Bound states of a waveguide dead end with one lead

· · A · ·
← B C D E
· F G H ·
I J · K L
M N · · ·

The lettered columns are 2, 3, 3, 3 and 1 wide, and the rows, from the top, 1, 3, 3, 3 and 2 high. The arrow continues its row or column to infinity. With hard walls, bound the eigenvalues λₙ of −∇² below the continuum.

Bounds are rounded outwards (lower ones down, upper ones up). Gaps and binding energies come from the printed numbers.

The lead is 3 wide, so the continuum's edge is π²/9 = 1.096623. Cutting off the lead and separating these pieces, with Neumann conditions on all sides that aren't entirely wall, can only lower any level that lies below the edge:

piece | size | hard on | levels/π²
A | 3×1 | left, right, top | too high: (1/3)² + (1/2)² = 13/36
BCDE | 10×3 | right | (1/20)² + 0 = 1/400; (3/20)² + 0 = 9/400; (1/4)² + 0 = 1/16; too high: (1/20)² + (1/3)² = 409/3600
FGH | 9×3 | left, right | (1/9)² + 0 = 1/81; (2/9)² + 0 = 4/81; too high: (1/3)² + 0 = 1/9
IJMN | 5×5 | left, right, bottom | (1/5)² + (1/10)² = 1/20; too high: (1/5)² + (3/10)² = 13/100
KL | 4×3 | left, right, bottom | (1/4)² + (1/6)² = 13/144; too high: (1/2)² + (1/6)² = 5/18

With seven values below 1/9, at most seven levels lie there. Hard walls around BCDFGH (9×6, with 13/324 and 25/324) and IJMN (5×5, with 2/25) prove at least three.

Cut each lead off. A hard wall at the cut raises the levels. A Robin wall with the coefficient κ = √(t − ε), where t is that lead's threshold, can only lower any level that lies below the energy ε. With ε at the edge, finite elements (Lehmann–Goerisch from below, Ritz from above) bracket the count:

lead kept, in widths | Robin levels ≥ | hard levels ≤ | count | time
0 | 0.3349, 0.6202, 0.7204, 0.9782, 1.055, 1.187 | 0.3491, 0.6614, 0.7373, 0.9795, 1.182 | 4 to 5 | 0.3 s
1/2 | 0.3426, 0.6420, 0.7263, 0.9789, 1.072, 1.188 | 0.3436, 0.6467, 0.7289, 0.9791, 1.150 | 4 to 5 | 0.3 s
3/2 | 0.3430, 0.6442, 0.7275, 0.9789, 1.079, 1.185 | 0.3431, 0.6445, 0.7276, 0.9791, 1.106 | 4 to 5 | 0.3 s

Putting ε at each level gives the lower bounds below, and trial tails that decay at the rate κ give the upper ones. Binding is the edge minus the upper bound.

n | κ | lower | upper | binding/edge | gap/binding
1 | 0.8679 | 0.343064 | 0.343067 | 68.7% | 0.00040%
2 | 0.6724 | 0.644340 | 0.644358 | 41.2% | 0.0040%
3 | 0.6074 | 0.727547 | 0.727552 | 33.7% | 0.0014%
4 | 0.3428 | 0.978999 | 0.979038 | 10.7% | 0.033%
5 | 0.1014 | 1.086276 | 1.086315 | 0.94% | 0.38%

So exactly five levels lie below the edge, and the hard walls miss one. The maps give the trial probabilities in percent (uncertified), with the sign of ψ, or ± where both signs matter.

n = 1, with under 1% in the lead:
 ·  · <1  ·  ·
 · 11 31 10 <1
 · 11 26 10  ·
<1  1  · <1 <1
<1 <1  ·  ·  ·

n = 2, with 1% in the lead:
  ·   ·  <1   ·   ·
  · +15  ±6 −16  <1
  · +20  ±7 −17   ·
 +3 +11   ·  −1  <1
 +1  +2   ·   ·   ·

n = 3, with 1% in the lead (rounding makes the sum 101%):
  ·   ·  <1   ·   ·
  ·  −7  ±3  +3  <1
  ·  ±3  ±1  +5   ·
+15 +43   ·  +1  <1
 +6 +13   ·   ·   ·

n = 4, with under 1% in the lead:
  ·   ·  +1   ·   ·
  ·  ±2 +30  +6  <1
  · −12 −11 −20   ·
 +1  ±2   · −12  −1
 +1  +1   ·   ·   ·

n = 5, with 49% in the lead:
  ·   ·  <1   ·   ·
  · +22  ±2  +3  <1
  ·  ±4 −10  +5   ·
 <1  ±1   ·  +4  <1
 <1  <1   ·   ·   ·